Anticommuting sets for a multi-spin Ising model in a transverse field on a graph of seven sites and twelve bonds

Each site has a spin ½ with Pauli matrices X, Y, Z, and a string is a product of these. Enclose the lowest eigenvalue E₀ of
  (a) H = −Z₁Z₂Z₃ − Z₂Z₃Z₄ − 4Z₂Z₃Z₅ − Z₂Z₃Z₆ − Z₂Z₅Z₆ − Z₃Z₅Z₆ − 2Z₃Z₆Z₇ − X₁ − 4X₂ − 2X₃ − X₄ − X₅ − 2X₆ − 4X₇
  (b) H = −3Z₁Z₂Z₃ − 3Z₂Z₃Z₄ − 3Z₂Z₃Z₅ − 2Z₂Z₃Z₆ − 2Z₂Z₅Z₆ − 2Z₃Z₅Z₆ − 3Z₃Z₆Z₇ − 2X₁ − 2X₂ − 2X₃ − 2X₄ − 3X₅ − 2X₆ − X₇

Bounds are rounded outwards (lower ones down, upper ones up). Percentages come from the rounded numbers as printed.

(a) Giving each term its own lowest eigenvalue, E₀ ≥ −26. These terms anticommute:
  Z₁Z₂Z₃ with X₁, X₂, X₃
  Z₂Z₃Z₄ with X₂, X₃, X₄
  Z₂Z₃Z₅ with X₂, X₃, X₅
  Z₂Z₃Z₆ with X₂, X₃, X₆
  Z₂Z₅Z₆ with X₂, X₅, X₆
  Z₃Z₅Z₆ with X₃, X₅, X₆
  Z₃Z₆Z₇ with X₃, X₆, X₇
A sum Σ aP of mutually anticommuting strings squares to Σ a², so it is at least −√(Σ a²). Splitting the terms into such groups,
  −X₁ − Z₁Z₂Z₃ ≥ −√(1 + 1) = −√2
  −4X₂ − 4Z₂Z₃Z₅ ≥ −√(16 + 16) = −4√2
  −2X₃ − Z₂Z₃Z₆ ≥ −√(4 + 1) = −√5
  −X₄ − Z₂Z₃Z₄ ≥ −√(1 + 1) = −√2
  −X₅ − Z₂Z₅Z₆ ≥ −√(1 + 1) = −√2
  −2X₆ − Z₃Z₅Z₆ ≥ −√(4 + 1) = −√5
  −4X₇ − 2Z₃Z₆Z₇ ≥ −√(16 + 4) = −2√5
and E₀ ≥ −7√2 − 4√5 ≥ −18.8438.

Putting a = ⟨P⟩ gives Σ⟨P⟩² ≤ 1 on any such set. These inequalities can be added with weights, even where the sets overlap. The weighted sets
  3 × {Z₁Z₂Z₃, X₁}
  1 × {Z₁Z₂Z₃, X₂}
  1 × {Z₂Z₃Z₄, X₂}
  3 × {Z₂Z₃Z₄, X₄}
  10 × {Z₂Z₃Z₅, X₂}
  4 × {Z₂Z₃Z₅, X₃}
  4 × {Z₂Z₃Z₆, X₆}
  1 × {Z₂Z₅Z₆, X₅}
  2 × {Z₂Z₅Z₆, X₆}
  2 × {Z₃Z₅Z₆, X₃}
  2 × {Z₃Z₅Z₆, X₅}
  10 × {Z₃Z₆Z₇, X₇}
add up to 4⟨Z₁Z₂Z₃⟩² + 4⟨Z₂Z₃Z₄⟩² + 14⟨Z₂Z₃Z₅⟩² + 4⟨Z₂Z₃Z₆⟩² + 3⟨Z₂Z₅Z₆⟩² + 4⟨Z₃Z₅Z₆⟩² + 10⟨Z₃Z₆Z₇⟩² + 3⟨X₁⟩² + 12⟨X₂⟩² + 6⟨X₃⟩² + 3⟨X₄⟩² + 3⟨X₅⟩² + 6⟨X₆⟩² + 10⟨X₇⟩² ≤ 43. By Cauchy–Schwarz, with each squared coupling divided by its coefficient in that sum,
  ⟨H⟩² ≤ 43·(1/4 + 1/4 + 16/14 + 1/4 + 1/3 + 1/4 + 4/10 + 1/3 + 16/12 + 4/6 + 1/3 + 1/3 + 4/6 + 16/10) = 2451/7,
so E₀ ≥ −18.7122.

For an upper bound, take these blocks side by side (unnormalized, with Z = 1 on ↑):
  2|↑⟩ + |↓⟩ on site 1, with ⟨X₁⟩ = 4/5, ⟨Z₁⟩ = 3/5
  7|↑↑↑⟩ + |↑↑↓⟩ + |↑↓↑⟩ + |↑↓↓⟩ + 2|↓↑↑⟩ + |↓↑↓⟩ + 2|↓↓↑⟩ + |↓↓↓⟩ on sites 2, 3 and 5, with ⟨X₂⟩ = 18/31, ⟨X₃⟩ = 13/31, ⟨Z₃⟩ = ⟨Z₂Z₃⟩ = ⟨Z₃Z₅⟩ = ⟨Z₂Z₃Z₅⟩ = 24/31, ⟨X₅⟩ = 12/31, ⟨Z₂Z₅⟩ = 21/31
  2|↑⟩ + |↓⟩ on site 4, with ⟨X₄⟩ = 4/5, ⟨Z₄⟩ = 3/5
  3|↑↑⟩ + 2|↑↓⟩ + |↓↑⟩ + |↓↓⟩ on sites 6 and 7, with ⟨X₆⟩ = 2/3, ⟨Z₆⟩ = 11/15, ⟨X₇⟩ = 14/15, ⟨Z₆Z₇⟩ = 1/3
A term's mean is the product of its parts' means in the blocks. This gives ⟨H⟩ = −(3/5)·(24/31) − (24/31)·(3/5) − 4·(24/31) − (24/31)·(11/15) − (21/31)·(11/15) − (24/31)·(11/15) − 2·(24/31)·(1/3) − 4/5 − 4·(18/31) − 2·(13/31) − 4/5 − 12/31 − 2·(2/3) − 4·(14/15) = −7621/465 ≤ −16.3892.

Hence −18.7122 ≤ E₀ ≤ −16.3892, a gap of 14% of the trial energy's depth below the spectrum's mean (at 0). Numerically (uncertified) E₀ ≈ −17.0187, so the lower bound has 73% of the slack. In the numerical ground state the sets have Σ⟨P⟩² ≈ 0.93, 0.66, 0.66, 0.93, 0.93, 0.85, 0.78, 0.53, 0.79, 0.62, 0.57, 0.99. Equality in the bound would need, among other things, ⟨Z₂Z₅Z₆⟩ ≈ 0.77, ⟨Z₃Z₆Z₇⟩ ≈ 0.46 and ⟨Z₂Z₃Z₆⟩ ≈ 0.57, where that state has 0.34, 0.29 and 0.32.

(b) Term by term, E₀ ≥ −32. Grouping the terms,
  −2X₁ − 3Z₁Z₂Z₃ ≥ −√(4 + 9) = −√13
  −2X₂ − 2Z₂Z₃Z₆ ≥ −√(4 + 4) = −2√2
  −2X₃ − 2Z₃Z₅Z₆ ≥ −√(4 + 4) = −2√2
  −2X₄ − 3Z₂Z₃Z₄ ≥ −√(4 + 9) = −√13
  −3X₅ − 3Z₂Z₃Z₅ ≥ −√(9 + 9) = −3√2
  −2X₆ − 3Z₃Z₆Z₇ ≥ −√(4 + 9) = −√13
  −2Z₂Z₅Z₆ − X₇ ≥ −3 (term by term)
and E₀ ≥ −3 − 7√2 − 3√13 ≥ −23.7162.

The weighted sets
  5 × {Z₁Z₂Z₃, X₁}
  1 × {Z₁Z₂Z₃, X₃}
  1 × {Z₂Z₃Z₄, X₃}
  5 × {Z₂Z₃Z₄, X₄}
  5 × {Z₂Z₃Z₅, X₂}
  1 × {Z₂Z₃Z₅, X₅}
  4 × {Z₂Z₃Z₆, X₆}
  4 × {Z₂Z₅Z₆, X₅}
  1 × {Z₃Z₅Z₆, X₃}
  3 × {Z₃Z₅Z₆, X₅}
  2 × {Z₃Z₆Z₇, X₃}
  1 × {Z₃Z₆Z₇, X₆}
  3 × {Z₃Z₆Z₇, X₇}
add up to 6⟨Z₁Z₂Z₃⟩² + 6⟨Z₂Z₃Z₄⟩² + 6⟨Z₂Z₃Z₅⟩² + 4⟨Z₂Z₃Z₆⟩² + 4⟨Z₂Z₅Z₆⟩² + 4⟨Z₃Z₅Z₆⟩² + 6⟨Z₃Z₆Z₇⟩² + 5⟨X₁⟩² + 5⟨X₂⟩² + 5⟨X₃⟩² + 5⟨X₄⟩² + 8⟨X₅⟩² + 5⟨X₆⟩² + 3⟨X₇⟩² ≤ 36. By Cauchy–Schwarz,
  ⟨H⟩² ≤ 36·(9/6 + 9/6 + 9/6 + 4/4 + 4/4 + 4/4 + 9/6 + 4/5 + 4/5 + 4/5 + 4/5 + 9/8 + 4/5 + 1/3) = 1041/2,
so E₀ ≥ −√2082/2 ≥ −22.8145.

For an upper bound, take these blocks side by side:
  3|↑⟩ + |↓⟩ on site 1, with ⟨X₁⟩ = 3/5, ⟨Z₁⟩ = 4/5
  7|↑↑↑⟩ + |↑↑↓⟩ + |↑↓↑⟩ + |↓↑↑⟩ on sites 2, 3 and 6, with ⟨X₂⟩ = ⟨X₃⟩ = ⟨X₆⟩ = 7/26, ⟨Z₂Z₃⟩ = ⟨Z₂Z₆⟩ = ⟨Z₃Z₆⟩ = 12/13, ⟨Z₂Z₃Z₆⟩ = 23/26
  3|↑⟩ + |↓⟩ on site 4, with ⟨X₄⟩ = 3/5, ⟨Z₄⟩ = 4/5
  4|↑⟩ + |↓⟩ on site 5, with ⟨X₅⟩ = 8/17, ⟨Z₅⟩ = 15/17
  5|↑⟩ + |↓⟩ on site 7, with ⟨X₇⟩ = 5/13, ⟨Z₇⟩ = 12/13
This gives ⟨H⟩ = −3·(4/5)·(12/13) − 3·(12/13)·(4/5) − 3·(12/13)·(15/17) − 2·(23/26) − 2·(12/13)·(15/17) − 2·(12/13)·(15/17) − 3·(12/13)·(12/13) − 2·(3/5) − 2·(7/26) − 2·(7/26) − 2·(3/5) − 3·(8/17) − 2·(7/26) − 5/13 ≤ −20.2693.

Hence −22.8145 ≤ E₀ ≤ −20.2693, a gap of 13% of the trial energy's depth below the spectrum's mean (at 0). Numerically E₀ ≈ −20.6043, so the lower bound has 87% of the slack. In the ground state the sets have Σ⟨P⟩² ≈ 0.96, 0.66, 0.66, 0.96, 0.81, 0.95, 0.92, 0.92, 0.77, 0.93, 0.83, 0.87, 0.92. Equality in the bound would need, among other things, ⟨X₃⟩ ≈ 0.63, ⟨X₂⟩ ≈ 0.63 and ⟨X₆⟩ ≈ 0.63, where that state has 0.17, 0.21 and 0.26.